A random-field ferromagnet on the Shastry–Sutherland lattice, repeating every 16 sites

The infinite Shastry–Sutherland lattice has sites (1,−2), (−2,−1), (2,1), (−1,2), repeated with periods (6,0) and (0,6), with metric R² = x² + y². Spins σ = ±1 have H = −Σ J σσ′ − Σ η σ, with bonds on the pairs at R² = 8 and those at 10. The couplings have periods (12,0) and (0,12). A cell's sites are a (1,−2), b (7,−2), c (−2,−1), d (4,−1), e (2,1), f (8,1), g (−1,2), h (5,2), i (1,4), j (7,4), k (−2,5), l (4,5), m (2,7), n (8,7), o (−1,8), p (5,8). Two letters name a bond, which may cross into the next cell. Unless listed, J = 1 and η = 0.

Sample 1: η = −1 on i; η = −3 on c; η = 3 on n; η = −4 on b, o; η = 5 on h, j.
Sample 2: η = −1 on h; η = 1 on a, j; η = 2 on o; η = 3 on g; η = −4 on d, i; η = 4 on e.
Sample 3: η = −1 on k; η = 1 on f, i; η = 3 on o; η = −4 on l; η = 5 on e.
Sample 4: η = 1 on c; η = −2 on f, o, p; η = 2 on g; η = 3 on b, d, e; η = −4 on n; η = 4 on a, i, m; η = 5 on h, j.

Bound each sample's ground-state energy per cell, E₀, over all configurations of the infinite lattice.

Per cell, E = −S + 2W, where S is the sum of the strengths |J| and |η|, and W is that sum over the broken (positive) terms. A path of bonds between opposite fields, written [a…b], must break a bond or an end's field. If such paths are weighted so that those through each term add to at most its strength, their total weight is at most W. Those tried here repeat no letter and have at most 6 terms.

Sample 1 has S = 65. Its shortest candidates have 3 terms ([bn], [no]), and the best weights give W ≥ 2. Breaking bn, no in every cell would pay for these, but gives [bpn] no break. Allowing up to 4, 5 terms (19, 86 candidates) gives 8, 11.
The certificate puts weight 1 on [no], [bpn], [bnj], [bfj], [bdh], [cfh], [hli], [jko], [cgkn], [caeh], [jlmo]. So E₀ ≥ −65 + 2·11 = −43.
Setting σ = +1 only on h, j breaks dh, eh, fh, fj, hl, jk, jl, jn, n (a single letter is a field), so W = 11 and E₀ = −43. The shortest paths proved 18% of W. A ground state can break terms with spare strength only at zero density, and here these are ad, am, ao, bc, co, de, dp, eg, ei, fg, gi, hj, ik, im, lp, mp, h, j, o.

Sample 2 has S = 60. Its shortest candidates have 3 terms ([ad], [de], [eh], [ei], [gi], [hj]), and the best weights give W ≥ 5. Breaking ad, de, ei, gi, h in every cell would pay for these, but gives [ami] no break. Allowing up to 4, 5 terms (28, 92 candidates) gives 8, 9.
The certificate puts weight 1 on [ad], [de], [ei], [gi], [hj], [dhe], [imo], [iko], [dbcg]. So E₀ ≥ −60 + 2·9 = −42.
Setting σ = +1 on the whole cell breaks d, h, i, so W = 9 and E₀ = −42. The shortest paths proved 56% of W.

Sample 3 has S = 55. Its shortest candidates have 3 terms ([ik], [il], [ko]), and the best weights give W ≥ 2. Breaking ko, i in every cell would pay for these, but gives [eil] no break. Allowing up to 4 terms (15 candidates) gives 5.
The certificate puts weight 1 on [il], [ko], [ehl], [fjl], [lmo]. So E₀ ≥ −55 + 2·5 = −45.
Setting σ = +1 on the whole cell breaks k, l, so W = 5 and E₀ = −45. The shortest paths proved 40% of W.

Sample 4 has S = 84. Its shortest candidates have 3 terms ([ao], [bf], [bn], [bp], [cf], [co], [dp], [fg], [fh], [fj], [jn], [mo], [mp]), and the best weights give W ≥ 8. Breaking bn, jn, f, o, p in every cell would pay for these, but gives [aon] no break. Allowing up to 4 terms (65 candidates) gives 10.
The certificate puts weight 1 on [bp], [bn], [bf], [co], [fg], [jn], [mp], [mo], [aon], [ikn]. So E₀ ≥ −84 + 2·10 = −64.
Setting σ = +1 on the whole cell breaks f, n, o, p, so W = 10 and E₀ = −64. The shortest paths proved 80% of W.

All this took 0.2 s, with the cell's paths already listed.